# Ruling out fractional charges with products of consecutive integers: 7 electrons in 5 orbitals of Cl···H···AlH₂ with H1 1.32 Å from Cl and 2.25 Å from Al

The reacting complex Cl···H···AlH₂, with H1 1.32 Å from Cl and 2.25 Å from Al, in a straight line. It lies in the yz plane. We keep 7 electrons in 5 atom-centred combinations of ROHF/6-31G orbitals of the doublet, and freeze the other 26. They are 1 = s(H1), 2 = sp(Cl→H1), 3 = px(Cl), 4 = py(Cl), 5 = sp(Al). Only h_pp and the Coulomb integrals (pp|qq) are kept, with the mean field of the other repulsion integrals included in h.

H = Σ h_pq E_pq + ½ Σ (pq|rs) (E_pq E_rs − δ_qr E_ps), where E_pq = a†_p↑ a_q↑ + a†_p↓ a_q↓. It is defined by these rounded integrals, in millihartree, with h_pq = h_qp and (pq|rs) = (qp|rs) = (rs|pq). Any others are zero.
h11 = −2605, h22 = −3295, h33 = −2979, h44 = −2978, h55 = −1442
(11|11) = 841, (11|22) = 427, (11|33) = 328, (11|44) = 328, (11|55) = 303, (22|22) = 635, (22|33) = 504, (22|44) = 504, (22|55) = 189, (33|33) = 522, (33|44) = 464, (33|55) = 171, (44|44) = 522, (44|55) = 171, (55|55) = 376

Proved bounds with decimals are rounded down, and the gaps between bounds come from the printed numbers. Means, estimates and other approximate numbers below are rounded one at a time, so a list of them can miss its exact total in the last digit, and one that shows as zero may just be small. The bounds and gains that are used to compare choices come from unrounded coefficients, so a proof with rounded ones can differ from them. Choices that are combined are tuned again together, so their gains do not simply add.

With no hopping, H depends only on the occupations n_p, which are 0, 1 or 2 and add up to 7:
H = Σ h_pp n_p + ½ Σ (pp|pp) n_p (n_p − 1) + Σ_{p<q} (pp|qq) n_p n_q.
Its lowest value E belongs to the best way of assigning whole electrons to the atoms' orbitals. Finding that is hard in general, and a lower bound that is to stay tight as a real molecule's bonds are pulled apart has to solve a problem of this type. The aim is to prove which assignment is best without listing them all.

## Letting the occupations be any real numbers

Eliminate n5 with the total, and complete the square in each of the others. The weights are all positive, and the constant that is left gives E ≥ −11493.4. All the squares vanish when every orbital has the same potential, as in electronegativity equalization, which happens at
n ≈ (0.83, 1.81, 1.82, 1.80, 0.73).

## A good assignment

Rounding these so as to keep their total gives the occupations 12220, with the energy −11376. Now try moving one electron at a time.
From 12220, the best moves change the energy by 59 for 1 → 5, −49 for 2 → 5, −55 for 3 → 5 and −56 for 4 → 5. Take 4 → 5.
From 12211, the best moves change the energy by 115 for 1 → 4, 7 for 2 → 4, 1 for 3 → 4 and 56 for 5 → 4. None of them lowers it, so E ≤ −11432.

## Using that they are integers

Any sum q of occupations, with signs, is an integer, so (q − k)(q − k − 1) ≥ 0 for every integer k. Products of any two of the n_p and 2 − n_p are nonnegative too. We may subtract positive multiples of these from H, so long as its quadratic part stays positive, and complete the squares again. A product can help only if it is negative where the bound is now reached. And if the proof is to be exact, the product must be zero for the best assignment.

So in each round we use the unrounded occupations to evaluate (q − k)(q − k − 1) for every short sum q, with the k that makes it lowest, and every product of two of the n_p and 2 − n_p. Each table below has up to ten of the negative ones, picked to favour those that are short, strongly negative, and zero for our assignment. Rounding their tuned multiples can make the quadratic part negative, so we try five choices of safety margin and number of decimals, and keep the first whose bound rounds up to the highest integer.

## Round 1

With sums of up to three occupations, there are 110 products to choose from.

| product | its value there | gain, if it alone is added (computed) |
| --- | --- | --- |
| (n2 − 1)(n2 − 2) | −0.15 | 2 |
| (n3 − 1)(n3 − 2) | −0.15 | 1 |
| (n4 − 1)(n4 − 2) | −0.16 | 2 |
| n1 (n1 − 1) | −0.14 | 6 |
| n5 (n5 − 1) | −0.20 | 14 |
| (n1 + n5 − 1)(n1 + n5 − 2) | −0.25 | 41 |
| (n2 + n4 − 3)(n2 + n4 − 4) | −0.24 | 6 |
| (n2 + n5 − 2)(n2 + n5 − 3) | −0.25 | 8 |
| (n3 + n5 − 2)(n3 + n5 − 3) | −0.25 | 9 |
| (n4 + n5 − 2)(n4 + n5 − 3) | −0.25 | 9 |

Each of these is zero for 12211.

Tuning all the multiples together, and leaving out those that add little, subtract
37(n2 − 1)(n2 − 2) + 118 n1 (n1 − 1) + 104 n5 (n5 − 1) + 90(n1 + n5 − 1)(n1 + n5 − 2) + 27(n3 + n5 − 2)(n3 + n5 − 3) + 29(n4 + n5 − 2)(n4 + n5 − 3)
Completing the squares exactly then gives E ≥ −11432.5.

## Result

Every assignment has an integer energy, so the bound can be rounded up. That proves that E = −11432 exactly for this Hamiltonian, and that no assignment is better than 12211. Letting the occupations be any real numbers made the first bound too low by about 61 millihartree.

# The same method for 7 electrons in 5 orbitals of Cl···H···AlH₂ with H1 1.51 Å from Cl and 1.78 Å from Al

The reacting complex Cl···H···AlH₂, with H1 1.51 Å from Cl and 1.78 Å from Al, in a straight line. It lies in the yz plane. We keep 7 electrons in 5 atom-centred combinations of ROHF/6-31G orbitals of the doublet, and freeze the other 26. They are 1 = s(H1), 2 = pz(Cl), 3 = sp(Al), 4 = px(Cl), 5 = py(Cl). Only h_pp and the Coulomb integrals (pp|qq) are kept, with the mean field of the other repulsion integrals included in h.

H = Σ h_pq E_pq + ½ Σ (pq|rs) (E_pq E_rs − δ_qr E_ps), where E_pq = a†_p↑ a_q↑ + a†_p↓ a_q↓. It is defined by these rounded integrals, in millihartree, with h_pq = h_qp and (pq|rs) = (qp|rs) = (rs|pq). Any others are zero.
h11 = −2511, h22 = −3126, h33 = −1491, h44 = −2945, h55 = −2945
(11|11) = 851, (11|22) = 376, (11|33) = 348, (11|44) = 305, (11|55) = 305, (22|22) = 573, (22|33) = 198, (22|44) = 483, (22|55) = 483, (33|33) = 380, (33|44) = 182, (33|55) = 182, (44|44) = 519, (44|55) = 462, (55|55) = 519

With no hopping, H depends only on the occupations n_p, which are 0, 1 or 2 and add up to 7:
H = Σ h_pp n_p + ½ Σ (pp|pp) n_p (n_p − 1) + Σ_{p<q} (pp|qq) n_p n_q.
Its lowest value E belongs to the best way of assigning whole electrons to the atoms' orbitals.

## Letting the occupations be any real numbers

Eliminate n5 with the total, and complete the square in each of the others. The weights are all positive, and the constant that is left gives E ≥ −11306.8. All the squares vanish when every orbital has the same potential, as in electronegativity equalization, which happens at
n ≈ (0.98, 1.76, 0.49, 1.88, 1.88).

## A good assignment

Rounding these so as to keep their total gives the occupations 12022, with the energy −11248. Now try moving one electron at a time.
From 12022, the best moves change the energy by 172 for 1 → 3, 28 for 2 → 3, 30 for 4 → 3 and 30 for 5 → 3. None of them lowers it, so E ≤ −11248.

## Round 1

With sums of up to three occupations, there are 110 products to choose from.

| product | its value there | gain, if it alone is added (computed) |
| --- | --- | --- |
| (n2 − 1)(n2 − 2) | −0.18 | 3 |
| (n4 − 1)(n4 − 2) | −0.10 | 1 |
| (n5 − 1)(n5 − 2) | −0.10 | 1 |
| n3 (n3 − 1) | −0.25 | 40 |
| (n1 + n3 − 1)(n1 + n3 − 2) | −0.25 | 50 |
| (n1 − n3)(n1 − n3 − 1) | −0.25 | 15 |
| (n2 + n4 − 3)(n2 + n4 − 4) | −0.23 | 5 |
| (n2 + n5 − 3)(n2 + n5 − 4) | −0.23 | 5 |
| (n3 + n4 − 2)(n3 + n4 − 3) | −0.23 | 5 |
| (n3 + n5 − 2)(n3 + n5 − 3) | −0.23 | 5 |

Each of these is zero for 12022.

Tuning all the multiples together, and leaving out those that add little, subtract
13(n2 − 1)(n2 − 2) + 95 n3 (n3 − 1) + 142(n1 + n3 − 1)(n1 + n3 − 2)
Completing the squares exactly then gives E ≥ −11248.1.

## Result

Every assignment has an integer energy, so the bound can be rounded up. That proves that E = −11248 exactly for this Hamiltonian, and that no assignment is better than 12022. Letting the occupations be any real numbers made the first bound too low by about 59 millihartree.

# The same method for 7 electrons in 5 orbitals of Cl···H···AlH₂ with H1 1.98 Å from Cl and 1.60 Å from Al

The reacting complex Cl···H···AlH₂, with H1 1.98 Å from Cl and 1.60 Å from Al, in a straight line. It lies in the yz plane. We keep 7 electrons in 5 atom-centred combinations of ROHF/6-31G orbitals of the doublet, and freeze the other 26. They are 1 = s(H1), 2 = sp(Al→H1), 3 = px(Cl), 4 = py(Cl), 5 = pz(Cl). Only h_pp and the Coulomb integrals (pp|qq) are kept, with the mean field of the other repulsion integrals included in h.

H = Σ h_pq E_pq + ½ Σ (pq|rs) (E_pq E_rs − δ_qr E_ps), where E_pq = a†_p↑ a_q↑ + a†_p↓ a_q↓. It is defined by these rounded integrals, in millihartree, with h_pq = h_qp and (pq|rs) = (qp|rs) = (rs|pq). Any others are zero.
h11 = −2189, h22 = −1379, h33 = −2859, h44 = −2859, h55 = −2945
(11|11) = 809, (11|22) = 356, (11|33) = 251, (11|44) = 251, (11|55) = 286, (22|22) = 375, (22|33) = 164, (22|44) = 164, (22|55) = 173, (33|33) = 526, (33|44) = 468, (33|55) = 477, (44|44) = 526, (44|55) = 477, (55|55) = 545

With no hopping, H depends only on the occupations n_p, which are 0, 1 or 2 and add up to 7:
H = Σ h_pp n_p + ½ Σ (pp|pp) n_p (n_p − 1) + Σ_{p<q} (pp|qq) n_p n_q.
Its lowest value E belongs to the best way of assigning whole electrons to the atoms' orbitals.

## Letting the occupations be any real numbers

Eliminate n5 with the total, and complete the square in each of the others. The weights are all positive, and the constant that is left gives E ≥ −10730.3. All the squares vanish when every orbital has the same potential, as in electronegativity equalization, which happens at
n ≈ (1.13, 0.42, 1.81, 1.81, 1.83).

## A good assignment

Rounding these so as to keep their total gives the occupations 10222, with the energy −10654. Now try moving one electron at a time.
From 10222, the best moves change the energy by 7 for 3 → 2, 7 for 4 → 2, 116 for 5 → 1 and 12 for 5 → 2. None of them lowers it, so E ≤ −10654.

## Round 1

With sums of up to three occupations, there are 110 products to choose from.

| product | its value there | gain, if it alone is added (computed) |
| --- | --- | --- |
| (n1 − 1)(n1 − 2) | −0.11 | 4 |
| (n3 − 1)(n3 − 2) | −0.15 | 2 |
| (n4 − 1)(n4 − 2) | −0.15 | 2 |
| (n5 − 1)(n5 − 2) | −0.14 | 1 |
| n2 (n2 − 1) | −0.24 | 26 |
| (n1 + n2 − 1)(n1 + n2 − 2) | −0.25 | 52 |
| (n2 − n5 + 2)(n2 − n5 + 1) | −0.24 | 6 |
| (n3 + n4 − 3)(n3 + n4 − 4) | −0.24 | 6 |
| (n3 + n5 − 3)(n3 + n5 − 4) | −0.23 | 5 |
| (n4 + n5 − 3)(n4 + n5 − 4) | −0.23 | 5 |

Each of these is zero for 10222.

Tuning all the multiples together, and leaving out those that add little, subtract
22(n1 − 1)(n1 − 2) + 21.9 n2 (n2 − 1) + 203.2(n1 + n2 − 1)(n1 + n2 − 2) + 29.3(n3 + n4 − 3)(n3 + n4 − 4) + 24.9(n3 + n5 − 3)(n3 + n5 − 4) + 24.9(n4 + n5 − 3)(n4 + n5 − 4)
Completing the squares exactly then gives E ≥ −10654.2.

## Result

Every assignment has an integer energy, so the bound can be rounded up. That proves that E = −10654 exactly for this Hamiltonian, and that no assignment is better than 10222. Letting the occupations be any real numbers made the first bound too low by about 76 millihartree.

# The same method for 7 electrons in 6 orbitals of nitrogen difluoride

Nitrogen difluoride (F₂N, SMILES F[N]F, with its heavy atoms numbered from the left). Bond lengths in Å: F1–N, N–F3 1.33. We keep 7 electrons in 6 atom-centred combinations of ROHF/6-31G orbitals of the doublet, and freeze the other 18. They are 1 = p(F3), 2 = sp(F1→N), 3 = sp(N→F1), 4 = sp(N→F3), 5 = sp(F3→N), 6 = p(N). Only h_pp and the Coulomb integrals (pp|qq) are kept, with the mean field of the other repulsion integrals included in h.

H = Σ h_pq E_pq + ½ Σ (pq|rs) (E_pq E_rs − δ_qr E_ps), where E_pq = a†_p↑ a_q↑ + a†_p↓ a_q↓. It is defined by these rounded integrals, in units of 5 millihartree, with h_pq = h_qp and (pq|rs) = (qp|rs) = (rs|pq). Any others are zero.
h11 = −802, h22 = −673, h33 = −748, h44 = −777, h55 = −907, h66 = −688
(11|11) = 185, (11|22) = 53, (11|33) = 72, (11|44) = 87, (11|55) = 177, (11|66) = 70, (22|22) = 222, (22|33) = 107, (22|44) = 84, (22|55) = 58, (22|66) = 88, (33|33) = 176, (33|44) = 149, (33|55) = 84, (33|66) = 141, (44|44) = 176, (44|55) = 107, (44|66) = 140, (55|55) = 222, (55|66) = 81, (66|66) = 146

With no hopping, H depends only on the occupations n_p, which are 0, 1 or 2 and add up to 7:
H = Σ h_pp n_p + ½ Σ (pp|pp) n_p (n_p − 1) + Σ_{p<q} (pp|qq) n_p n_q.
Its lowest value E belongs to the best way of assigning whole electrons to the atoms' orbitals.

## Letting the occupations be any real numbers

Eliminate n6 with the total, and complete the square in each of the others. The weights are all positive, and the constant that is left gives E ≥ −3305.43. All the squares vanish when every orbital has the same potential, as in electronegativity equalization, which happens at
n ≈ (1.19, 1.48, 0.93, 0.89, 2.03, 0.47).

## A good assignment

Rounding these so as to keep their total gives the occupations 121120, with the energy −3279. Now try moving one electron at a time.
From 121120, the best moves change the energy by 15 for 2 → 3, 4 for 2 → 6, 13 for 3 → 4 and 5 for 3 → 6. None of them lowers it, so E ≤ −3279.

## Round 1

With sums of up to four occupations, there are 302 products to choose from.

| product | its value there | gain, if it alone is added (computed) |
| --- | --- | --- |
| (n1 − 1)(n1 − 2) | −0.16 | 0.9 |
| (n2 − 1)(n2 − 2) | −0.25 | 19.5 |
| n6 (n6 − 1) | −0.25 | 2.8 |
| (n1 + n6 − 1)(n1 + n6 − 2) | −0.22 | 1.1 |
| (n2 + n3 − 2)(n2 + n3 − 3) | −0.24 | 3.0 |
| (n2 + n4 − 2)(n2 + n4 − 3) | −0.23 | 1.7 |
| (n2 + n5 − 3)(n2 + n5 − 4) | −0.25 | 4.4 |
| (n3 + n6 − 1)(n3 + n6 − 2) | −0.24 | 2.2 |
| (n4 + n6 − 1)(n4 + n6 − 2) | −0.23 | 1.8 |
| (n5 + n6 − 2)(n5 + n6 − 3) | −0.25 | 1.9 |

Each of these is zero for 121120.

Tuning all the multiples together, and leaving out those that add little, subtract
8(n1 − 1)(n1 − 2) + 80(n2 − 1)(n2 − 2) + 6(n2 + n3 − 2)(n2 + n3 − 3) + 7(n4 + n6 − 1)(n4 + n6 − 2)
Completing the squares exactly then gives E ≥ −3281.75.

## Round 2

With the best multiples the quadratic part becomes flat in some directions, so the bound is now reached on a whole line or plane, and what matters is a product's mean over a distribution there. The distribution that the products so far can't rule out has means and variances of about
(1.03, 1.44, 1.10, 0.80, 2.21, 0.43) and (0.03, 0.25, 0.00, 0.00, 0.01, 0.18).

| product | its mean there | gain, if it alone is added (computed) |
| --- | --- | --- |
| (2 − n5)(2 − n6) | −0.36 | 2.2 |
| (n3 − 1)(n3 − 2) | −0.09 | 0.1 |
| (n5 − 2)(n5 − 3) | −0.16 | 0.8 |
| n4 (n4 − 1) | −0.16 | 0.5 |
| n5 (2 − n5) | −0.46 | 2.1 |
| (n1 + n5 − 3)(n1 + n5 − 4) | −0.17 | 2.5 |
| (n1 − n6)(n1 − n6 − 1) | −0.17 | 0.4 |
| (n3 + n5 − 3)(n3 + n5 − 4) | −0.20 | 0.3 |
| (n3 − n4)(n3 − n4 − 1) | −0.21 | 0.2 |
| (n4 − n5 + 2)(n4 − n5 + 1) | −0.24 | 0.9 |

Each of these is zero for 121120.

Tuning all the multiples together, and leaving out those that add little, subtract in all
75(n2 − 1)(n2 − 2) + 8(n2 + n3 − 2)(n2 + n3 − 3) + 7(n4 + n6 − 1)(n4 + n6 − 2) + 26(n1 + n5 − 3)(n1 + n5 − 4)
Completing the squares exactly then gives E ≥ −3279.71.

## Result

Every assignment has an integer energy, so the bound can be rounded up. That proves that E = −3279 exactly for this Hamiltonian, and that no assignment is better than 121120. Letting the occupations be any real numbers made the first bound too low by about 132 millihartree.

# The same method for 7 electrons in 6 orbitals of nitrogen difluoride with its F1–N and N–F3 bonds stretched to 1.55 Å

Nitrogen difluoride (F₂N, SMILES F[N]F, with its heavy atoms numbered from the left), with its F1–N and N–F3 bonds stretched from 1.33 to 1.55 Å. We keep 7 electrons in 6 atom-centred combinations of ROHF/6-31G orbitals of the doublet, and freeze the other 18. They are 1 = px(F3), 2 = sp(F1→N), 3 = p(N→F1), 4 = p(N→F3), 5 = sp(F3→N), 6 = px(N). Only h_pp and the Coulomb integrals (pp|qq) are kept, with the mean field of the other repulsion integrals included in h.

H = Σ h_pq E_pq + ½ Σ (pq|rs) (E_pq E_rs − δ_qr E_ps), where E_pq = a†_p↑ a_q↑ + a†_p↓ a_q↓. It is defined by these rounded integrals, in units of 5 millihartree, with h_pq = h_qp and (pq|rs) = (qp|rs) = (rs|pq). Any others are zero.
h11 = −756, h22 = −572, h33 = −680, h44 = −701, h55 = −817, h66 = −647
(11|11) = 183, (11|22) = 45, (11|33) = 63, (11|44) = 74, (11|55) = 170, (11|66) = 63, (22|22) = 202, (22|33) = 87, (22|44) = 72, (22|55) = 48, (22|66) = 73, (33|33) = 162, (33|44) = 141, (33|55) = 72, (33|66) = 138, (44|44) = 162, (44|55) = 87, (44|66) = 137, (55|55) = 202, (55|66) = 70, (66|66) = 149

With no hopping, H depends only on the occupations n_p, which are 0, 1 or 2 and add up to 7:
H = Σ h_pp n_p + ½ Σ (pp|pp) n_p (n_p − 1) + Σ_{p<q} (pp|qq) n_p n_q.
Its lowest value E belongs to the best way of assigning whole electrons to the atoms' orbitals.

## Letting the occupations be any real numbers

Eliminate n6 with the total, and complete the square in each of the others. The weights are all positive, and the constant that is left gives E ≥ −3020.09. All the squares vanish when every orbital has the same potential, as in electronegativity equalization, which happens at
n ≈ (1.33, 1.34, 0.90, 0.86, 1.86, 0.72).

## A good assignment

Rounding these so as to keep their total gives the occupations 111121, with the energy −3001. Now try moving one electron at a time.
From 111121, the best moves change the energy by 17 for 4 → 3, 10 for 5 → 1, 13 for 6 → 3 and 18 for 6 → 4. None of them lowers it, so E ≤ −3001.

## Round 1

With sums of up to four occupations, there are 302 products to choose from.

| product | its value there | gain, if it alone is added (computed) |
| --- | --- | --- |
| (n1 − 1)(n1 − 2) | −0.22 | 2.3 |
| (n2 − 1)(n2 − 2) | −0.22 | 9.8 |
| (n5 − 1)(n5 − 2) | −0.12 | 0.4 |
| n4 (n4 − 1) | −0.12 | 0.3 |
| n6 (n6 − 1) | −0.20 | 1.0 |
| (n1 + n2 − 2)(n1 + n2 − 3) | −0.22 | 2.0 |
| (n1 − n4)(n1 − n4 − 1) | −0.25 | 2.0 |
| (n3 + n6 − 1)(n3 + n6 − 2) | −0.24 | 2.0 |
| (n4 + n6 − 1)(n4 + n6 − 2) | −0.24 | 2.3 |
| (n5 + n6 − 2)(n5 + n6 − 3) | −0.24 | 1.3 |

Each of these is zero for 111121.

Tuning all the multiples together, and leaving out those that add little, subtract
16(n1 − 1)(n1 − 2) + 59(n2 − 1)(n2 − 2) + 5 n4 (n4 − 1) + 5(n3 + n6 − 1)(n3 + n6 − 2) + 8(n4 + n6 − 1)(n4 + n6 − 2)
Completing the squares exactly then gives E ≥ −3004.14.

## Round 2

With the best multiples the quadratic part becomes flat in some directions, so the bound is now reached on a whole line or plane, and what matters is a product's mean over a distribution there. The distribution that the products so far can't rule out has means and variances of about
(1.00, 1.00, 0.89, 0.91, 2.18, 1.01) and (0.00, 0.00, 0.07, 0.08, 0.00, 0.00).

| product | its mean there | gain, if it alone is added (computed) |
| --- | --- | --- |
| (n5 − 2)(n5 − 3) | −0.15 | 0.4 |
| n5 (2 − n5) | −0.39 | 0.9 |
| (n1 + n5 − 3)(n1 + n5 − 4) | −0.15 | 3.1 |
| (n1 − n5 + 2)(n1 − n5 + 1) | −0.15 | 0.1 |
| (n2 + n5 − 3)(n2 + n5 − 4) | −0.15 | 0.3 |
| (n2 − n5 + 2)(n2 − n5 + 1) | −0.14 | 0.3 |
| (n3 + n4 − 1)(n3 + n4 − 2) | −0.16 | 0.5 |
| (n3 − n5 + 2)(n3 − n5 + 1) | −0.15 | 0.1 |
| (n5 + n6 − 3)(n5 + n6 − 4) | −0.15 | 0.3 |
| (n3 + n4 − n5 + 1)(n3 + n4 − n5) | −0.23 | 0.5 |

Each of these is zero for 111121.

Tuning all the multiples together, and leaving out those that add little, subtract in all
12(n1 − 1)(n1 − 2) + 72(n2 − 1)(n2 − 2) + 4(n4 + n6 − 1)(n4 + n6 − 2) + 41(n1 + n5 − 3)(n1 + n5 − 4)
Completing the squares exactly then gives E ≥ −3001.03.

## Result

Every assignment has an integer energy, so the bound can be rounded up. That proves that E = −3001 exactly for this Hamiltonian, and that no assignment is better than 111121. Letting the occupations be any real numbers made the first bound too low by about 95 millihartree.

# The same method for 7 electrons in 6 orbitals of nitrogen difluoride with its F1–N and N–F3 bonds stretched to 3.10 Å

Nitrogen difluoride (F₂N, SMILES F[N]F, with its heavy atoms numbered from the left), with its F1–N and N–F3 bonds stretched from 1.33 to 3.10 Å. We keep 7 electrons in 6 atom-centred combinations of ROHF/6-31G orbitals of the doublet, and freeze the other 18. They are 1 = px(F3), 2 = p(F1→N), 3 = p(N→F1), 4 = p(N→F3), 5 = p(F3→N), 6 = px(N). Only h_pp and the Coulomb integrals (pp|qq) are kept, with the mean field of the other repulsion integrals included in h.

H = Σ h_pq E_pq + ½ Σ (pq|rs) (E_pq E_rs − δ_qr E_ps), where E_pq = a†_p↑ a_q↑ + a†_p↓ a_q↓. It is defined by these rounded integrals, in units of 5 millihartree, with h_pq = h_qp and (pq|rs) = (qp|rs) = (rs|pq). Any others are zero.
h11 = −620, h22 = −338, h33 = −499, h44 = −503, h55 = −617, h66 = −507
(11|11) = 184, (11|22) = 22, (11|33) = 33, (11|44) = 35, (11|55) = 161, (11|66) = 33, (22|22) = 175, (22|33) = 37, (22|44) = 35, (22|55) = 22, (22|66) = 35, (33|33) = 140, (33|44) = 126, (33|55) = 35, (33|66) = 131, (44|44) = 140, (44|55) = 37, (44|66) = 131, (55|55) = 175, (55|66) = 35, (66|66) = 152

With no hopping, H depends only on the occupations n_p, which are 0, 1 or 2 and add up to 7:
H = Σ h_pp n_p + ½ Σ (pp|pp) n_p (n_p − 1) + Σ_{p<q} (pp|qq) n_p n_q.
Its lowest value E belongs to the best way of assigning whole electrons to the atoms' orbitals.

## Letting the occupations be any real numbers

Eliminate n6 with the total, and complete the square in each of the others. The weights are all positive, and the constant that is left gives E ≥ −2338.14. All the squares vanish when every orbital has the same potential, as in electronegativity equalization, which happens at
n ≈ (1.53, 1.15, 0.89, 0.90, 1.58, 0.95).

## A good assignment

Rounding these so as to keep their total gives the occupations 111121, with the energy −2328. Now try moving one electron at a time.
From 111121, the best moves change the energy by 14 for 3 → 4, 14 for 4 → 3, 0 for 5 → 1 and 14 for 6 → 3. None of them lowers it, so E ≤ −2328.

## Round 1

With sums of up to four occupations, there are 302 products to choose from.

| product | its value there | gain, if it alone is added (computed) |
| --- | --- | --- |
| (n1 − 1)(n1 − 2) | −0.25 | 4.0 |
| (n2 − 1)(n2 − 2) | −0.13 | 2.3 |
| (n5 − 1)(n5 − 2) | −0.24 | 3.0 |
| (n1 + n2 − 2)(n1 + n2 − 3) | −0.22 | 1.7 |
| (n1 + n3 − 2)(n1 + n3 − 3) | −0.24 | 1.2 |
| (n1 + n4 − 2)(n1 + n4 − 3) | −0.24 | 1.2 |
| (n1 + n6 − 2)(n1 + n6 − 3) | −0.25 | 1.6 |
| (n3 + n5 − 2)(n3 + n5 − 3) | −0.25 | 1.5 |
| (n4 + n5 − 2)(n4 + n5 − 3) | −0.25 | 1.6 |
| (n5 + n6 − 2)(n5 + n6 − 3) | −0.25 | 1.5 |

Each of these is zero for 111121.

Tuning all the multiples together, and leaving out those that add little, subtract
32(n2 − 1)(n2 − 2) + 5(n1 + n3 − 2)(n1 + n3 − 3) + 5(n1 + n4 − 2)(n1 + n4 − 3) + 6(n1 + n6 − 2)(n1 + n6 − 3)
Completing the squares exactly then gives E ≥ −2331.87.

## Round 2

With the best multiples the quadratic part becomes flat in some directions, so the bound is now reached on a whole line or plane, and what matters is a product's mean over a distribution there. The distribution that the products so far can't rule out has means and variances of about
(1.49, 1.00, 1.01, 0.86, 1.68, 0.96) and (0.23, 0.00, 0.00, 0.00, 0.22, 0.00).

| product | its mean there | gain, if it alone is added (computed) |
| --- | --- | --- |
| n4 (n4 − 1) | −0.12 | 0.0 |
| (n1 + n5 − 3)(n1 + n5 − 4) | −0.14 | 3.1 |
| (n2 + n4 − 1)(n2 + n4 − 2) | −0.12 | 0.0 |
| (n2 − n4)(n2 − n4 − 1) | −0.12 | 0.0 |
| (n3 + n4 − 1)(n3 + n4 − 2) | −0.11 | 0.0 |
| (n3 − n4)(n3 − n4 − 1) | −0.13 | 0.0 |
| (n4 + n6 − 1)(n4 + n6 − 2) | −0.15 | 0.1 |
| (n1 + n5 − n4 − 2)(n1 + n5 − n4 − 3) | −0.21 | 0.2 |
| (n1 + n2 + n5 − n4 − 3)(n1 + n2 + n5 − n4 − 4) | −0.21 | 0.2 |
| (n1 + n3 + n5 − n4 − 3)(n1 + n3 + n5 − n4 − 4) | −0.21 | 0.1 |

Each of these is zero for 111121.

Tuning all the multiples together, and leaving out those that add little, subtract in all
44(n2 − 1)(n2 − 2) + 5(n1 + n3 − 2)(n1 + n3 − 3) + 5(n1 + n4 − 2)(n1 + n4 − 3) + 5(n1 + n6 − 2)(n1 + n6 − 3) + 38(n1 + n5 − 3)(n1 + n5 − 4)
Completing the squares exactly then gives E ≥ −2328.94.

## Result

Every assignment has an integer energy, so the bound can be rounded up. That proves that E = −2328 exactly for this Hamiltonian, and that no assignment is better than 111121. Letting the occupations be any real numbers made the first bound too low by about 51 millihartree.